Young-diagram inequalities for the SU(3) four-leg tube

For each n ∈ ℤ, the sites aₙ, bₙ, cₙ and dₙ have three states (colours), P swaps two sites, and

H = Σₙ [2 [P(aₙ, aₙ₊₁) + P(bₙ, bₙ₊₁) + P(cₙ, cₙ₊₁) + P(dₙ, dₙ₊₁)] + P(aₙ, bₙ) + P(aₙ, cₙ) + P(bₙ, dₙ) + P(cₙ, dₙ)].

Bound the ground-state energy per cell, e, in exact rationals.

Bounds are rounded outwards (lower ones down, upper ones up), but values after ≈ are rounded to the nearest. The gap and percentages come from the printed bounds.

Averaged over n, let x = ⟨P(aₙ, aₙ₊₁) + P(bₙ, bₙ₊₁) + P(cₙ, cₙ₊₁) + P(dₙ, dₙ₊₁)⟩/4 and y = ⟨P(aₙ, bₙ) + P(aₙ, cₙ) + P(bₙ, dₙ) + P(cₙ, dₙ)⟩/4, so that e = 8x + 4y. A block here is two groups of sites, with one coupling inside each and one between them. The sum P(A) of all swaps in a group equals Σ(column − row) over the boxes of its Young diagram, which has at most three rows and is written by row lengths. The swaps across are P(A; B) = P(A ∪ B) − P(A) − P(B), and α⊗β → γ gives the diagrams of A, B and A ∪ B. A block's lowest level, averaged over its images under the lattice's symmetries, is a linear inequality on the means, and a linear program combines these.

Single bonds give x ≥ −1 and y ≥ −1, so e ≥ −8 − 4 = −12. Such blocks of three gain nothing in x and y alone.

Blocks of four sites:
- P(a₁, b₂; b₁, a₂) is least for [11]⊗[2] → [211], at −2 + 1 − 1 = −2, tied with [2]⊗[11] → [211] and [2]⊗[2] → [22], so x + y ≥ −1 (the last optimum had −2).
Then e = 4x + 4(x + y) ≥ −4 − 4 = −8. An optimal point is x = −1, y = 0. Such blocks of five or six gain nothing in x and y alone.

All two-group blocks of up to six among nine consecutive sites (ordered a₁, b₁, c₁, d₁, a₂, …), with 8 unknowns, stay at −8.

From above, take products of antisymmetrized blocks. A swap is −1 inside one, and between blocks its mean is the chance of equal colours. Periods of 1, 2 and 3 cells were searched.
- Single sites, repeated every two cells: give colour 1 to a₁, d₁, b₂, c₂ and colour 2 to b₁, c₁, a₂, d₂. Then x = 0 and y = 0, so e ≤ 0.
- Pairs, repeated every three cells: antisymmetrize c₁c₂ in colours {1, 2}, d₁d₂ in colours {2, 3}, a₂a₃ in colours {1, 2} and b₂b₃ in colours {2, 3}; give colour 1 to b₁, d₃ and colour 3 to a₁, c₃. Then x = (8×0 − 4×1)/12 = −1/3 and y = (6×0 + 4×1/4 + 2×1/2)/12 = 1/6, so e ≤ −2.
- Up to three sites, repeated every three cells: antisymmetrize a₁a₂a₃ in a singlet, b₁b₂b₃ in a singlet, c₁c₂c₃ in a singlet and d₁d₂d₃ in a singlet. Then x = (−8×1 + 4×1/3)/12 = −5/9 and y = 1/3, so e ≤ −28/9 ≈ −3.1111.

Numerically, weighted clusters of 9 sites certify e ≥ −7.526 (0.6 s for the best cluster tried), and a matrix-product state of bond dimension 32 certifies e ≤ −4.215 (6 s). The gap between the rational bounds −8 and −28/9 is 4.89, about 60% of the best upper bound's depth below the infinite-temperature energy of 4.

The matrix-product state has x = −0.541 and y = 0.028 (uncertified).

With coupling J on the y bonds, e = 8x + 4Jy. Other blocks then matter too:
- P(a₁, d₁; b₁, c₁) is least for [11]⊗[2] → [211], at −2 + 1 − 1 = −2, tied with [2]⊗[11] → [211] and [2]⊗[2] → [22], so y ≥ −1/2.

J | optimal x, y | e ≥
0 to 2 | −1, 0 | −8
2 to 8 | −1/2, −1/2 | −4 − 2J